Density-matrix conditions for a 10-site piece of the triangular lattice in the attractive Hubbard model

The sites, with one orbital each, lie on a triangular grid:

   1   2
 3   4   5   6
       7   8   9
            10

The 17 nearest-neighbour bonds are 1–2, 3–4–5–6, 7–8–9–10, 1–3, 1–4, 2–4, 2–5, 4–7, 5–7, 5–8, 6–8, 6–9 and 8–10. The Hamiltonian is H = −t Σ hᵢⱼ + U Σ nᵢ↑nᵢ↓, where hᵢⱼ = Σσ (c†ᵢσ cⱼσ + h.c.) hops along a bond. Here t = −1 and U = −4, so energies are in units of |t|.

We bound E₀, the lowest energy of this finite lattice model with 12 electrons and any spin, by minimizing ⟨H⟩ under conditions that every two-electron density matrix obeys. The dual solutions are verified in interval arithmetic.

Bounds are rounded outwards (lower ones down, upper ones up, after a tiny safety margin that can shift even round values). Gaps, gains and their percentages come from the printed numbers.

The one-electron levels are −2 (twice), −1.562, −1 (twice), 0, 0.268, 1, 2.562 and 3.732, so 12 free electrons close a shell below a gap of 0.268. The best determinant found gives E₀ ≤ −30.844 and a Lanczos vector of spin 0 over 44,100 determinants gives E₀ ≤ −32.164, a correlation energy of 1.320.

Averaged over spin rotations and the symmetry (1↔9, 2↔6, 3↔10, 4↔8), the one- and two-electron density matrices have 1358 distinct entries, which fix ⟨H⟩ and are tied by ⟨Σnᵢ⟩ = 12 and ⟨c†c(Σnᵢ − 12)⟩ = 0. Condition D asks for ⟨A†A⟩ ≥ 0 for every combination A of products cc, which gives blocks of 55 singlet and 45 triplet pairs. Alone, it lets all 66 electron pairs take the ground state of two electrons with the one-body terms divided by 11. That energy is at least −4.0309 for a singlet and −0.3637 for a triplet, so E₀ ≥ 66×(−4.0309) = −266.0394. This puts 3.92 electrons in one orbital.

Q does the same for c†c†, and G for c†c less a constant, with 100 charge and 100 spin operators. T1 and T2 ask for ⟨A†A + AA†⟩ ≥ 0 with A made of ccc or of c†cc, in which three-electron terms cancel. Here their terms lie on at most two sites or on one of the 31 connected triples. Symmetry splits the blocks further.

conditions | largest block | seconds | E₀ ≥ | gap/correlation energy
DQ | 31 | 1.4 | −121.678 | 6781%
DG | 52 | 2.5 | −32.854 | 52%
DQG | 52 | 2.8 | −32.706 | 41%
DQG + T1 | 77 | 3.6 | −32.628 | 35%
DQG + T2 terms within a bond | 60 | 2.6 | −32.696 | 40%
DQG + T2 terms on any two sites | 144 | 5.3 | −32.548 | 29%
DQG + T1 + T2 | 237 | 16 | −32.389 | 17%

The optima found violate the missing conditions by these lowest eigenvalues, for A with a unit vector of coefficients over distinct products of spin orbitals.

optimum | Q (singlet, triplet) | G (charge, spin) | T1 (spin ½, 3/2) | T2 (spin ½, 3/2)
D | −2.4, −2.2 | −16, −20 | −3.4, −3.4 | −20, −20
DQ | imposed | −3.0, −3.0 | −0.42, −0.29 | −3.0, −3.0
DG | −0.11, −0.042 | imposed | −0.065, −0.026 | −0.10, −0.054
DQG | imposed | imposed | −0.029, −0.0087 | −0.050, −0.031
DQG + T1 | imposed | imposed | imposed | −0.032, −0.020

A most violated T2 operator at the DQG optimum has 3%, 67% and 30% of its weight on one, two and three sites. Of the 0.317 that T1 and T2 gain together, T1 alone brings 25% and T2 within bonds 3%. Taking one block out of DQG lowers its unrounded bound by 88.455 for G's spin block, 0.079 for D's singlets, 0.071 for G's charge block, 0.049 for Q's singlets and 0.009 for Q's triplets, and by under 0.001 for D's triplets. Some of the uncertified optimal moments compare with the symmetry-averaged trial state's as follows.

moment | DQ | DQG | all five | trial state
⟨n₁⟩ | 1.214 | 1.251 | 1.268 | 1.271
⟨n₂⟩ | 1.174 | 1.180 | 1.162 | 1.153
⟨n₃⟩ | 1.129 | 1.120 | 1.103 | 1.101
⟨n₄⟩ | 1.293 | 1.348 | 1.365 | 1.397
⟨n₅⟩ | 1.244 | 1.225 | 1.234 | 1.252
⟨n₁↑n₁↓⟩ | 2.944 | 0.515 | 0.516 | 0.511
⟨n₂↑n₂↓⟩ | 3.043 | 0.502 | 0.484 | 0.475
⟨n₃↑n₃↓⟩ | 3.163 | 0.475 | 0.460 | 0.455
⟨n₄↑n₄↓⟩ | 2.735 | 0.553 | 0.545 | 0.554
⟨n₅↑n₅↓⟩ | 2.855 | 0.490 | 0.480 | 0.481
⟨h₁₂⟩ | −0.154 | −0.757 | −0.740 | −0.736
⟨h₁₃⟩ | −0.163 | −0.989 | −1.000 | −1.031
⟨h₁₄⟩ | −0.149 | −0.822 | −0.827 | −0.837
⟨h₂₄⟩ | −0.146 | −0.701 | −0.701 | −0.700
⟨h₂₅⟩ | −0.158 | −0.683 | −0.700 | −0.677
⟨S₁·S₂⟩ | −0.010 | −0.038 | −0.040 | −0.043
⟨S₁·S₃⟩ | −0.010 | −0.060 | −0.063 | −0.070
⟨S₁·S₄⟩ | −0.009 | −0.044 | −0.047 | −0.053
⟨S₂·S₄⟩ | −0.009 | −0.032 | −0.037 | −0.040
natural occupation 5 | 1.273 | 1.804 | 1.792 | 1.802
natural occupation 6 | 1.126 | 1.302 | 1.261 | 1.245
natural occupation 7 | 1.105 | 0.793 | 0.803 | 0.807
natural occupation 8 | 1.032 | 0.320 | 0.358 | 0.331

As the electron number N varies, the first three rungs give these lower bounds.

N | best determinant | trial spin | E₀ ≤ | DQ | DG | DQG | last gap/correlation energy
8 | −22.029 | 0 | −23.002 | −113.759 | −23.473 | −23.451 | 46%
9 | −23.638 | 1/2 | −24.786 | −145.537 | −26.121 | −26.094 | 114%
10 | −27.090 | 0 | −28.115 | −180.001 | −28.663 | −28.624 | 50%
11 | −28.114 | 1/2 | −29.353 | −149.163 | −30.845 | −30.726 | 111%
12 | −30.844 | 0 | −32.164 | −121.678 | −32.854 | −32.706 | 41%
13 | −32.129 | 1/2 | −33.355 | −97.995 | −34.768 | −34.576 | 100%
14 | −34.808 | 0 | −36.097 | −78.244 | −36.587 | −36.366 | 21%